An organic radical with 13 nuclei, in a field

An electron spin 1/2 has H = 90 Sᶻ + Σ A S·I (model values, MHz) with 1 × ¹H (I = 1/2, A = 10), 2 × ¹H (I = 1/2, A = 8), 4 × ¹⁹F (I = 1/2, A = −6) and 6 × ¹H (I = 1/2, A = −50). Bound the lowest energy E at M = Sᶻ + Σ Iᶻ = −3, 0 and 3.

Bounds are rounded outwards (lower ones down, upper ones up), and the pieces' minima and the coefficients in Hψ/ψ are rounded down. Gains and percentages come from the printed bounds.

A star of bonds has no sign problem, so by Perron–Frobenius each group's total spin K is maximal in the lowest state, K = (1/2, 1, 2, 3). Give each a piece A S·K + βSᶻ − μm, with m = Sᶻ + Kᶻ. These sum to H − μM if Σβ = 90 + 3μ, and then E ≥ μM + the sum of their minima. Their lower Breit–Rabi levels are −A/4 − μm − ½√(A²(K+½)² + 2Aβm + β²), or AK/2 ± β/2 − μm in the stretched states m = ±(K+½). With μ = 0, β = (44, 46, 0, 0) gives E ≥ −25.062 − 27.633 − 6.000 − 75.000 = −133.695 at every M.

Barta's bound is E ≥ min Hψ/ψ for any ψ > 0, with the off-diagonal elements made negative. View a group as 2K qubits with n up, and take ψ = Π zⁿ. To the diagonal energy, flip-flops add −Σ|A|z(2K − n)/2 with the electron up, and −Σ|A|n/(2z) with it down.

M = −3. The basis state Sᶻ = −1/2, Kᶻ = (1/2, 1, −1, −3) gives E ≤ −(90 + 10×1/2 + 8×1 + 6×1 + 50×3)/2 = −129.5. With μ = 1.9 the minima are:
  A = 10, β = 29.4, at m = 0: −2.5 − ½√(10² + 29.4²) ≥ −18.028
  A = 8, β = 29.4, at m = 1/2: −2 − 0.95 − ½√(12² + 235.2 + 29.4²) ≥ −20.583
  A = −6, β = 22.6, at m = −3/2: 1.5 + 2.85 − ½√(15² + 406.8 + 22.6²) ≥ −12.551
  A = −50, β = 14.3, at m = −7/2 (stretched): −75 − 7.15 + 6.65 ≥ −75.500
So E ≥ −18.028 − 20.583 − 12.551 − 75.500 − 5.7 = −132.362. With z = (5.215, 5.215, 2.435, 1.076), Hψ/ψ is at least:
  electron up, Σn = 3: −138.915 + 31.075n₁ + 24.86n₂ + 4.305n₃ + 1.9n₄, least at (0, 0, 0, 3): −133.215
  electron down, Σn = 4: −119.5 − 5.959n₁ − 4.768n₂ + 1.767n₃ + 1.765n₄, least at (1, 2, 0, 1): −133.23
So E ≥ −133.23 by Barta. Diagonalizing 36 states certifies [−130.37089, −130.37088], with ⟨Kᶻ⟩ ≈ (0.49, 0.98, −1.03, −2.95).

M = 0. The basis state Sᶻ = −1/2, Kᶻ = (1/2, 1, 2, −3) gives E ≤ −(90 + 10×1/2 + 8×1 − 6×2 + 50×3)/2 = −120.5. With μ = 3.29 the minima are:
  A = 10, β = 21, at m = 0: −2.5 − ½√(10² + 21²) ≥ −14.130
  A = 8, β = 19, at m = 1/2: −2 − 1.645 − ½√(12² + 152 + 19²) ≥ −16.462
  A = −6, β = 33.87, at m = 3/2: 1.5 − 4.935 − ½√(15² − 609.66 + 33.87²) ≥ −17.242
  A = −50, β = 26, at m = −5/2: 12.5 + 8.225 − ½√(175² + 6500 + 26²) ≥ −76.488
So E ≥ −14.130 − 16.462 − 17.242 − 76.488 = −124.322. With z = (3.86, 3.86, 3.86, 1.1), Hψ/ψ is at least:
  electron up, Σn = 6: −142 + 24.3n₁ + 19.44n₂ + 8.58n₃ + 2.5n₄, least at (0, 0, 0, 6): −127
  electron down, Σn = 7: −119.5 − 6.296n₁ − 5.037n₂ + 2.222n₃ + 2.272n₄, least at (1, 2, 4, 0): −126.982
So E ≥ −127 by Barta. Diagonalizing 58 states certifies [−121.5509, −121.5508], with ⟨Kᶻ⟩ ≈ (0.49, 0.98, 1.93, −2.91).

M = 3. The basis state Sᶻ = −1/2, Kᶻ = (1/2, 1, 2, 0) gives E ≤ −(90 + 10×1/2 + 8×1 − 6×2)/2 = −45.5. With μ = 12 the minima are:
  A = 10, β = 6, at m = 0: −2.5 − ½√(10² + 6²) ≥ −8.331
  A = 8, β = 2, at m = 1/2: −2 − 6 − ½√(12² + 16 + 2²) ≥ −14.404
  A = −6, β = 22, at m = 3/2: 1.5 − 18 − ½√(15² − 396 + 22²) ≥ −25.346
  A = −50, β = 96, at m = −1/2: 12.5 + 6 − ½√(175² + 4800 + 96²) ≥ −87.143
So E ≥ −8.331 − 14.404 − 25.346 − 87.143 + 36 = −99.224. With z = (2.36, 3.2, 6.61, 1.67), Hψ/ψ is at least:
  electron up, Σn = 9: −247.72 + 16.8n₁ + 16.8n₂ + 16.83n₃ + 16.75n₄, least at (1, 2, 0, 6): −96.82
  electron down, Σn = 10: −119.5 − 7.119n₁ − 5.25n₂ + 2.546n₃ + 10.029n₄, least at (1, 2, 4, 3): −96.848
So E ≥ −96.848 by Barta. Diagonalizing 36 states certifies [−93.935, −93.934], with ⟨Kᶻ⟩ ≈ (0.46, 0.95, 1.92, −0.09).

Each bound's distance from the upper end of E's enclosure, relative to that end's gain below the basis state. The last two bounds optimize a log ψ that is quadratic in the n's:
M | gain | pieces | Barta | quadratic, lower | quadratic, upper
−3 | 0.87088 | 229% | 328% | −130.617 (28%) | −130.36998 (0.10%)
0 | 1.0508 | 264% | 519% | −121.70 (14%) | −121.5488 (0.19%)
3 | 48.434 | 11% | 6.0% | −94.41 (0.98%) | −93.932 (<0.01%)